Quenched free energy of a disordered antiferromagnetic Ising chain in a field

Ising spins ± sit on an infinite chain. A step adds a spin, with weight x if it differs from the last one, times u if it is +. Steps are independently of type A with (x, u) = (2, 3) or B with (x, u) = (3, 6), equally likely. Bound γ = lim ⟨ln Z⟩/N = −βf per step.

Bounds are rounded outwards (lower ones down, upper ones up), as are the least and greatest ratios below. Gaps come from the printed numbers.

The state is the last spin, + or −. From the old state (row) to the new (column), the transfer matrices are A = [3 2; 6 1] and B = [6 3; 18 1].

By Jensen, averaging Z itself bounds γ from above: (1/2)A + (1/2)B = [9 5; 24 2]/2 has the characteristic polynomial 2λ² − 11λ − 51 and top eigenvalue 17/2, so γ ≤ 2.1401. Multiplying each type's matrix by some c > 0 only adds ⟨ln c⟩ to γ, but can improve this annealed bound (Morita). Annealing shifts the types' frequencies to 0.335 and 0.665, and c = (2, 1) counters that. It gives [12 7; 30 3]/2, with eigenvalue (15 + √921)/4 ≈ 11.3370, and subtracting (1/2) ln 2 leaves γ ≤ 2.0815. Such weights on runs of 2, 3 and 4 steps give 2.0814272, 2.0814198 and 2.0814190. From below, ln Z is convex in the entries' logarithms, so each entry may be replaced by its geometric mean: [4.24264 2.44949; 10.3923 1] has eigenvalue 7.9208, and γ ≥ 2.0694.

End the product of matrices with the column e = (2, 3), which doesn't change γ. A step M after the k steps W multiplies Z by a weighted mean of the ratios of WMe's components to We's, whatever came earlier. So the mean logarithms of the least and greatest ratio bound γ.
k = 0: Ae = (12, 15): 5 to 6; Be = (21, 39): 21/2 to 13. So (1/2) ln 5 + (1/2) ln(21/2) ≤ γ ≤ (1/2) ln 6 + (1/2) ln 13, or 1.980 ≤ γ ≤ 2.179.
k = 1: AAe = (66, 87): 11/2 to 29/5; ABe = (141, 165): 11 to 47/4; BAe = (117, 231): 39/7 to 77/13; BBe = (243, 417): 139/13 to 81/7. So (1/4) ln(11/2) + (1/4) ln 11 + (1/4) ln(39/7) + (1/4) ln(139/13) ≤ γ ≤ (1/4) ln(29/5) + (1/4) ln(47/4) + (1/4) ln(77/13) + (1/4) ln(81/7), or 2.047 ≤ γ ≤ 2.113.
k = 2: AAAe = (372, 483): 161/29 to 62/11; AABe = (753, 1011): 251/22 to 337/29; ABAe = (813, 933): 311/55 to 271/47; ABBe = (1563, 1875): 521/47 to 125/11; BAAe = (657, 1275): 425/77 to 73/13; BABe = (1341, 2703): 149/13 to 901/77; BBAe = (1395, 2337): 779/139 to 155/27; BBBe = (2709, 4791): 301/27 to 11.490. The unrounded ratios give 2.071 ≤ γ ≤ 2.093.
k = 3: AAAAe = (2082, 2715): 347/62 to 905/161; AAABe = (4281, 5529): 11.447 to 11.509; AABAe = (4305, 5811): 5.717 to 5.748; AABBe = (8439, 11253): 11.130 to 11.208; ABAAe = (4521, 5217): 5.560 to 5.592; ABABe = (9429, 10749): 11.520 to 11.598; ABBAe = (8859, 10707): 5.667 to 5.711; ABBBe = (17709, 21045): 11.224 to 11.331; BAAAe = (3681, 7179): 409/73 to 5.631; BAABe = (7551, 14565): 971/85 to 839/73; BABAe = (7677, 15567): 853/149 to 5.760; BABBe = (15003, 30009): 11.102 to 11.188; BBAAe = (7767, 13101): 863/155 to 5.606; BBABe = (16155, 26841): 11.485 to 359/31; BBBAe = (15381, 27447): 5.677 to 5.729; BBBBe = (30627, 53553): 11.177 to 11.306. The unrounded ratios give 2.0778 ≤ γ ≤ 2.0848.

Gaps are relative to the plain annealed bound's excess over the last row's midpoint, 0.0587.
k | sequences | γ ≥ | γ ≤ | gap | time
3 | 16 | 2.0778 | 2.0848 | 12% | <0.01 s
4 | 32 | 2.0803 | 2.0826 | 3.9% | <0.01 s
5 | 64 | 2.08103 | 2.08178 | 1.3% | <0.01 s
6 | 128 | 2.08130 | 2.08155 | 0.43% | <0.01 s
7 | 256 | 2.081377 | 2.081458 | 0.14% | <0.01 s
8 | 512 | 2.081406 | 2.081433 | 0.046% | <0.01 s
10 | 2,048 | 2.0814175 | 2.0814204 | 0.0049% | 0.01 s
12 | 8,192 | 2.08141873 | 2.08141903 | 0.00051% | 0.05 s

The periodic chain AB = [54 11; 54 19] grows at 2.0986 per step, above γ. Long pure stretches, with eigenvalues 2 + √13 and (7 + √241)/2, give 2.0726, below γ.